Density-matrix bounds for FCSi⁻ as the C–F bond stretches, (8e, 7o)

The model geometry is linear, with these bond lengths in Å: C–F 1.33; Si–C 1.65. From there C–F is set to r = 1.33, 1.6, 1.9, 2.3, 2.7 and 3.3 Å, the pieces moving rigidly. At each point H is the Coulomb Hamiltonian of 8 electrons in the 7 natural orbitals of a ¹A₁ CASSCF/cc-pVDZ solution, with 11 inner orbitals (7 a₁, 2 b₁, 2 b₂) kept full. This finite model is defined by its integrals in double precision, and its lower bounds say nothing about the continuum.

Orbitals at 1.33 Å (C2v labels; main atomic weights):
1 (a₁): σ(Si–C); Si 3p 46%, C 2s 21%, Si 3s 16%
2 (a₁): σ(C–F); F 2p 68%, C 2p 14%
3 (b₁), 4 (b₂): π(Si–C); C 2p 51%, Si 3p 47%
5 (b₁), 6 (b₂): π*(Si–C); Si 3p 51%, C 2p 45%
7 (a₁): σ*(C–F); C 2p 35%, C 2s 25%, F 2p 21%

E(r) is H's lowest singlet eigenvalue, in millihartree (mEh) from −426.119 hartree. The correlation energy will mean its depth below the restricted Hartree–Fock solution of H that is reached from Φ, the closed-shell determinant of these orbitals with most weight in that state. How do the lower bounds hold up along this path, and do MP2 or coupled cluster fall below them?

Energy bounds are rounded outwards (lower ones down, upper ones up), and MP2, CCSD and CCSD(T) energies towards E. The bounds' gaps, and the percentages that follow, come from the printed numbers.

⟨H⟩ is linear in the one- and two-electron density matrices (the moments), so its minimum under conditions that every state obeys is a lower bound, here certified in interval arithmetic. The minimizing moments are called the optimum. With annihilators a, occupations n = a†a and their total N, ⟨B†B⟩ ≥ 0 for any linear combination B of monomials aa (D), a†a† (Q) or a†a (G). For aaa (T1) or a†aa (T2), the three-electron terms cancel in ⟨B†B + BB†⟩ ≥ 0. The moments are spin-invariant, and obey the sum rules ⟨X(N − 8)⟩ = ⟨XS_z⟩ = 0 for X = 1 or a†a.

Full CI gives the trial state Ψ (¹A₁), which is numerically exact, so the gaps below are the lower bounds' own slack.
r | natural occupations | weight of Φ | correlation energy | E ≤
1.33 Å | 1.99 1.98 1.91 1.91 0.09 0.09 0.03 | 0.90 | 100 | −100.237
1.6 Å | 1.98 1.95 1.91 1.91 0.09 0.09 0.06 | 0.88 | 118 | −83.609
1.9 Å | 1.97 1.91 1.91 1.89 0.13 0.10 0.10 | 0.85 | 137 | −42.348
2.3 Å | 1.96 1.90 1.90 1.75 0.27 0.11 0.11 | 0.78 | 167 | 1.351
2.7 Å | 1.96 1.90 1.90 1.52 0.50 0.11 0.11 | 0.67 | 205 | 25.509
3.3 Å | 1.96 1.89 1.89 1.22 0.80 0.12 0.12 | 0.53 | 255 | 37.524

Lower bounds, with each gap as a share of the correlation energy:
r | DQ | DQG | DQG+T1 | DQG+T1+T2
1.33 Å | −383 (283%) | −111.61 (11%) | −104.70 (4.5%) | −101.159 (0.92%)
1.6 Å | −458 (317%) | −96.35 (11%) | −88.67 (4.3%) | −84.636 (0.87%)
1.9 Å | −498 (333%) | −56.28 (10%) | −48.28 (4.3%) | −43.570 (0.89%)
2.3 Å | −509 (306%) | −15.20 (9.9%) | −5.86 (4.3%) | −0.152 (0.90%)
2.7 Å | −504 (258%) | 7.23 (8.9%) | 17.31 (4.0%) | 23.809 (0.83%)
3.3 Å | −512 (215%) | 19.70 (7.0%) | 29.37 (3.2%) | 35.791 (0.68%)
mean seconds | 0.03 | 0.05 | 0.1 | 0.5

Next is the DQG optimum, uncertified. An eigenvalue is the least value of a condition's mean square over B with coefficients of norm 1 (– if above −10⁻⁵).
r | DQG gap | largest difference from Ψ's occupations | T1 eigenvalue | T2 eigenvalue | gap closed by T1
1.33 Å | 11.373 | 0.016 | −0.0079 | −0.012 | 61%
1.6 Å | 12.741 | 0.022 | −0.012 | −0.017 | 60%
1.9 Å | 13.932 | 0.023 | −0.012 | −0.018 | 57%
2.3 Å | 16.551 | 0.036 | −0.019 | −0.023 | 56%
2.7 Å | 18.279 | 0.046 | −0.028 | −0.028 | 55%
3.3 Å | 17.824 | 0.050 | −0.033 | −0.035 | 54%

At 1.33 Å, Ψ has the leading weights |2222000⟩ 0.901, |2211110⟩ 0.028, |2202200⟩ 0.024 (digits are occupations of that point's natural orbitals, in order). The DQG optimum violates T1, for example on orbitals 2 [σ(C–F)], 5 [π*(Si–C)] and 7 [σ*(C–F)]. For B = a₇↑a₅↑a₂↓ (braces are anticommutators), {B†, B} = n₂↓n₅↑n₇↑ + (1−n₂↓)(1−n₅↑)(1−n₇↑) = 1 − n₂↓ − n₅↑ − n₇↑ + n₂↓n₅↑ + n₂↓n₇↑ + n₅↑n₇↑ has the mean 0.0010 in Ψ, but −0.0018 in that optimum. Alone, this inequality gives E ≥ −111.57, closing 0.4% of the gap.

That optimum also violates T2, for example on orbitals 3, 4 [π(Si–C)] and 5, 6 [π*(Si–C)]. Take B₁ = a†₃↓a₄↓a₄↑ and B₂ = a†₅↓a₆↑a₄↓.
rounded mean of | Ψ | DQG
{B₁†, B₁} = (1−n₃↓)n₄↑n₄↓ + n₃↓(1−n₄↑)(1−n₄↓) = n₃↓ − n₃↓n₄↑ − n₃↓n₄↓ + n₄↑n₄↓ | 0.0510 | 0.0571
{B₂†, B₂} = n₄↓(1−n₅↓)n₆↑ + (1−n₄↓)n₅↓(1−n₆↑) | 0.0097 | 0.0057
{B₁†, B₂} = −[n₄↓ + (1−n₄↓)]a†₄↑a†₅↓a₆↑a₃↓ = −a†₄↑a†₅↓a₆↑a₃↓ | 0.0178 | 0.0216
In the last column the cross term's size exceeds the Cauchy–Schwarz limit √(0.0571×0.0057) = 0.0180. For B = B₁ − 2B₂, ⟨B†B + BB†⟩ = 0.0571 + 4×0.0057 − 4×0.0216 = −0.0065, against 0.0186 in Ψ. Alone, this 2×2 block gives E ≥ −111.58, closing 0.3% of the gap.

At 2.7 Å, where the DQG gap is largest in mEh, Ψ has the leading weights |2222000⟩ 0.667, |2220200⟩ 0.208, |2112011⟩ 0.019. The DQG optimum violates T1, for example on orbitals 2 [π(Si–C)] and 6 [π*(Si–C)]. For B = a₆↑a₂↓a₂↑, {B†, B} = n₂↑n₂↓n₆↑ + (1−n₂↑)(1−n₂↓)(1−n₆↑) = 1 − n₂↑ − n₂↓ − n₆↑ + n₂↑n₂↓ + n₂↑n₆↑ + n₂↓n₆↑ has the mean 0.005 in Ψ, but −0.006 in that optimum. Alone, this inequality gives E ≥ 7.31, closing 0.4% of the gap.

That optimum also violates T2, for example on orbitals 3 [π(Si–C)] and 6, 7 [π*(Si–C)]. For B = a†₆↑a₇↑a₃↑, {B†, B} = n₃↑(1−n₆↑)n₇↑ + (1−n₃↑)n₆↑(1−n₇↑) = n₆↑ − n₃↑n₆↑ + n₃↑n₇↑ − n₆↑n₇↑ has the mean 0.012 in Ψ, but −0.006 in that optimum. Alone, this inequality gives E ≥ 7.31, closing 0.4% of the gap.

At 3.3 Å, Ψ has the leading weights |2222000⟩ 0.527, |2220200⟩ 0.339, |2112011⟩ 0.016. The DQG optimum violates T2, for example on orbitals 2 [π(Si–C)], 4 [σ(C–F)], 5 [σ*(C–F)] and 6 [π*(Si–C)]. Take B₁ = a†₅↓a₆↑a₄↑ and B₂ = a†₆↓a₆↑a₂↑.
rounded mean of | Ψ | DQG
{B₁†, B₁} = n₄↑(1−n₅↓)n₆↑ + (1−n₄↑)n₅↓(1−n₆↑) = n₅↓ − n₄↑n₅↓ + n₄↑n₆↑ − n₅↓n₆↑ | 0.390 | 0.373
{B₂†, B₂} = n₂↑n₆↑(1−n₆↓) + (1−n₂↑)(1−n₆↑)n₆↓ | 0.013 | −0.001
{B₁†, B₂} = −[n₆↑ + (1−n₆↑)]a†₄↑a†₆↓a₅↓a₂↑ = −a†₄↑a†₆↓a₅↓a₂↑ | −0.046 | −0.058
The last column's −0.001 for B₂ is already impossible, and the cross term makes it worse. For B = B₁ + 4B₂, ⟨B†B + BB†⟩ = 0.373 − 16×0.001 − 8×0.058 = −0.107, against 0.230 in Ψ. Alone, this 2×2 block, the better of two tried, gives E ≥ 19.85, closing 0.8% of the gap.

MP2, CCSD (iterated from the CISD amplitudes) and CCSD(T) are floating-point values for the same H, on the restricted Hartree–Fock solution that Φ relaxes to. A value below a lower bound is marked with the first rung that shows it. Unmarked values lie above E.
r | HOMO–LUMO gap (hartree) | MP2 | CCSD | CCSD(T)
1.33 Å | 0.49 | −83.1 | −98.76 | −99.06
1.6 Å | 0.49 | −62.2 | −81.62 | −82.25
1.9 Å | 0.49 | −14.9 | −39.3 | −40.90
2.3 Å | 0.39 | 39.7 | 6.5 | 2.06
2.7 Å | 0.33 | 78.4 | 32.5 | 21.5 < DQG+T1+T2
3.3 Å | 0.21 | 100.2 | 44.4 | 10.4 < DQG
CCSD(T) is below this H's exact energy at 2.7 Å and 3.3 Å, at 3.3 Å by at least 35.791 − 10.4 = 25.391 mEh (10% of the correlation energy).

One point's lower bound and another's upper bound enclose E(3.3 Å) − E(1.33 Å), which the trial energies put at 137.761.
conditions | at least | at most | width over that
DQG | 19.70 − (−100.237) = 119.937 | 37.524 − (−111.61) = 149.134 | 21%
DQG+T1 | 29.37 − (−100.237) = 129.607 | 37.524 − (−104.70) = 142.224 | 9.2%
DQG+T1+T2 | 35.791 − (−100.237) = 136.028 | 37.524 − (−101.159) = 138.683 | 1.9%
DQG proves that 1.33 Å is the lowest of these points in this orbital space, whereas DQ cannot rule out 1.6 Å, 1.9 Å, 2.3 Å, 2.7 Å or 3.3 Å.